Moment hierarchy for the spin-1/2 Heisenberg model on the square-kagome lattice, J = (1, 1)

Spins 1/2 sit on the infinite square-kagome lattice (corner-sharing triangles around squares and octagons). Its 2D cell has six sites (A1, A2, B1 to B4), and B2(0,1) is B2 shifted by (0,1) cells. Each cell's twelve bonds form two symmetry classes:
class 1, J₁ = 1: A1–B1, A1–B2(0,1), A1–B3, A1–B4(0,1), A2–B1(−1,0), A2–B2(−1,0), A2–B3, A2–B4 (making a connected net)
class 2, J₂ = 1: B1–B2, B1–B3, B2–B4, B3–B4 (making squares)
H = Σ J Sᵢ·Sⱼ counts each bond once, with ħ = 1. Bound the ground-state energy per site, e.

Bounds and proved ranges are rounded outwards (lower ends down, upper ends up), and a tiny safety margin can shift even round values. Gaps and percentages come from the printed numbers.

Let c₁, c₂ be the means of ⟨S·S⟩ over each class. Then e = (4/3)c₁ + (2/3)c₂. Adding angular momenta shows 2c₁ + c₂ ≥ −3/4 on a triangle (A1, B1, B3). Multiplying by 2/3 gives e ≥ −0.5000.

Any state bounds e from above. These repeat a unit along the given cell vectors, perhaps with commuting or disjoint gates on top, so that interval arithmetic can evaluate them on the infinite lattice.
optimized unit | repeated by | e ≤
six unentangled spins | (1,0) (0,1) | −0.25 + 10⁻⁶
six spins with 12 commuting gates exp(−iθSᶻSᶻ), one a bond, in local axes | (1,0) (0,1) | −0.3769
one 12-site cluster | (1,1) (1,−1) | −0.4217
one 12-site cluster joined by two 4-site gates | (1,1) (1,−1) | −0.4289

The matrix ⟨P†Q⟩ over any list of operators is positive semidefinite in every state. A ground state averaged over symmetries keeps its energy, so entries can be equated under translations and 8 point operations, and many vanish or coincide by spin symmetries and time reversal. Optimizing over the remaining entries, or moments, is a semidefinite program, whose dual certificate is verified in interval arithmetic. Lists are centred on A1 and B1, with 1 included, and reach is the sum of an operator's sites' distances from the centre, in bonds. For example, with A1, B1, B3 as sites 0 to 2, the matrix's real part, summed over components, includes
P \ Q | S₀ | S₁ | S₂ | iS₀×S₁ | iS₀×S₂
S₀ | 3/4 | c₁ | c₁ | −c₁ | −c₁
S₁ | c₁ | 3/4 | c₂ | c₁ | 0
S₂ | c₁ | c₂ | 3/4 | 0 | c₁
iS₀×S₁ | −c₁ | c₁ | 0 | 3/8 − (1/2)c₁ | (1/2)c₂
iS₀×S₂ | −c₁ | 0 | c₁ | (1/2)c₂ | 3/8 − (1/2)c₁

rung | operators added (how many at each centre) | moments | e ≥ | relative gap to −0.4289 | uncertified c₁, c₂ | seconds
1 | Sᵢ to reach 1 (5+5) | 7 | −0.7501 | 75% | −0.37, −0.38 | <0.1
2 | Sᵢ to reach 4 (41+41) | 72 | −0.7501 | 75% | −0.38, −0.37 | <0.1
3 | Sᵢ·Sⱼ on bonds to reach 6 (36+38) | 180 | −0.5001 | 17% | −0.25, −0.25 | <0.1
4 | Sᵢ×Sⱼ on bonds to reach 6 (36+38) | 395 | −0.5001 | 17% | −0.25, −0.25 | 0.2
5 | rank-2 SᵢSⱼ on bonds to reach 6 (36+38) | 395 | −0.5001 | 17% | −0.25, −0.25 | 0.2
6 | products of spins two steps apart to reach 3 (60+63) | 974 | −0.4900 | 14% | −0.24, −0.25 | 0.7
7 | three-spin products to reach 3 (56+56) | 1336 | −0.4692 | 9.4% | −0.23, −0.24 | 2
8 | Sᵢ·Sⱼ on bonds to reach 10 (108+104); Sᵢ×Sⱼ on bonds to reach 11 (136+132); rank-2 SᵢSⱼ on bonds to reach 10 (108+104); products of spins two steps apart to reach 5 (144+138); three-spin products to reach 6 (184+168) | 6949 | −0.4640 | 8.2% | −0.23, −0.24 | 140
Rank 2 is the symmetric traceless part of the tensor product, and pairs two steps apart get all three products. Three-spin products live on connected triples, as Sᵢ(Sⱼ·Sₖ) and Sᵢ·(Sⱼ×Sₖ). The levels of a triangle require 2c₁ + c₂ ≥ −0.75, but rungs 1 and 2 have −1.12 and −1.13. Rung 3 has −0.75.

Starting from rung 7's −0.4692, each group of operators is either dropped or extended by one shell, and the extensions' gains were used to choose rung 8:
operators | e ≥ if dropped | next reach (how many) | moments | e ≥ if extended
Sᵢ | −0.4714 | 5 (61+59) | 1594 | −0.4692
Sᵢ·Sⱼ on bonds | −0.4700 | 7 (56+58) | 1469 | −0.4689
Sᵢ×Sⱼ on bonds | −0.4724 | 7 (56+58) | 1602 | −0.4682
rank-2 SᵢSⱼ on bonds | −0.4692 | 7 (56+58) | 1735 | −0.4692
products of spins two steps apart | −0.4728 | 4 (108+102) | 1790 | −0.4685
three-spin products | −0.4900 | 4 (88+92) | 1971 | −0.4678
Dropping three-spin products costs most, 0.0208 or 52% of that rung's gap. Of the extensions that were run, that of three-spin products gains most, 0.0014 or 3.5% of that rung's gap. Adding Sᵢ·Sⱼ on bonds gained 0.25 at first, but only 0.0008 of that is lost by dropping them now.

Rung 8 raises the −0.5000 worked out above to −0.4640, with a separate certificate that isn't printed. So −0.4640 ≤ e ≤ −0.4289, which is 0.1789 to 0.2140 below the unentangled state's −0.25. Diagonalizing 18 sites with periods (1,1) (1,−2) gives an uncertified −0.4475. Minimizing and maximizing a mean under rung 7 and e ≤ −0.4289 bounds it too.
symmetry-averaged mean | rung 8, uncertified | best trial state | proved range
c₁ | −0.227 | −0.198 | −0.297 to −0.108
c₂ | −0.243 | −0.248 | −0.426 to −0.049
S·S on A1–B2 (2 steps) | 0.061 | not run | −0.168 to 0.161
S·S on A1–A2 (2 steps) | 0.009 | not run | −0.230 to 0.239
S·S on A1–B1(−1,0) (3 steps) | −0.012 | not run | ≥ −0.337
S·S on A1–A1(0,1) (3 steps) | −0.088 | not run | ≥ −0.584
S·S on A1–A1(1,0) (4 steps) | −0.002 | not run | not run

At other values of J₂, rung 7 and a state with commuting gates, its repeating unit and angles chosen afresh for each row, give these bounds, beside the rung's uncertified means:
J₂ | e ≥ | e ≤ | relative gap | c₁ | c₂ | S·S on A1–B2
0.25 | −0.4451 | −0.4258 | 4.5% | −0.36 | 0.21 | −0.15
0.5 | −0.4131 | −0.3901 | 5.9% | −0.32 | 0.05 | −0.04
0.75 | −0.4346 | −0.3608 | 20% | −0.26 | −0.18 | 0.03
1.25 | −0.5138 | −0.4166 | 23% | −0.20 | −0.30 | 0.05
1.5 | −0.5720 | −0.4670 | 22% | −0.13 | −0.40 | 0.06
2 | −0.7167 | −0.5826 | 23% | −0.08 | −0.46 | 0.06